Onsager's bound for 32 line charges in a round harmonic trap

32 classical line charges (or point vortices) move in a plane, each of charge q = 1. A pair at distance r has the energy −qq′ ln r, and the trap gives each particle ρ²/2, where ρ is its distance from the centre. Enclose the lowest energy E₀.

Bounds are rounded outwards (lower ones down, upper ones up). Gaps come from the printed bounds.

Onsager's idea is to smear each charge over a disc of radius a. By Newton's theorem that can only lower the repulsions, and it adds the self-energy q²(1/8 − ½ ln a). The result is a charged fluid, whose energy is convex in its density, so it can't lie below the fluid's equilibrium.

The fluid. A layer that encloses the charge y balances at ρ² = y, and adds (y/2)(1 − ln y) per unit charge, whose integral is y²(3/8 − ¼ ln y). Here y runs from 0 to 32, so ρ runs from 0 to 5.6569 and the energy is −503.2284.

Smearing also raises a particle's trap energy by (1/4)qa². The two costs are least at a² = q, when the disc has the fluid's density, and then total q²(3/8 − ½ ln a). So a = 1, and with the unrounded a each particle costs 0.375. Subtracting 12.0000 gives E₀ ≥ −515.229.

The best of 300 numerical descents gives −515.229 ≤ E₀ ≤ −515.033. Its particles lie at these ρ:
fluid | crystal | 2a | median distance to the nearest particle
0.00–5.66 | 4 at 1.24, 11 at 2.79–3.14, 17 at 4.72–4.87 | 2.00 | 1.71

Overlapping discs account for 18.2% of the gap (uncertified, from unrounded values): 53 pairs within 2.00, the closest at 1.65. The rest is the smeared crystal's energy above the fluid's. Relative to Σq² = 32, the gap is 0.61%. Other shapes, each at its best size, do no better:
smearing | lower bound | gap
hollow rings | −516.78 | 5.5%
Gaussian clouds | −515.847 | 2.5%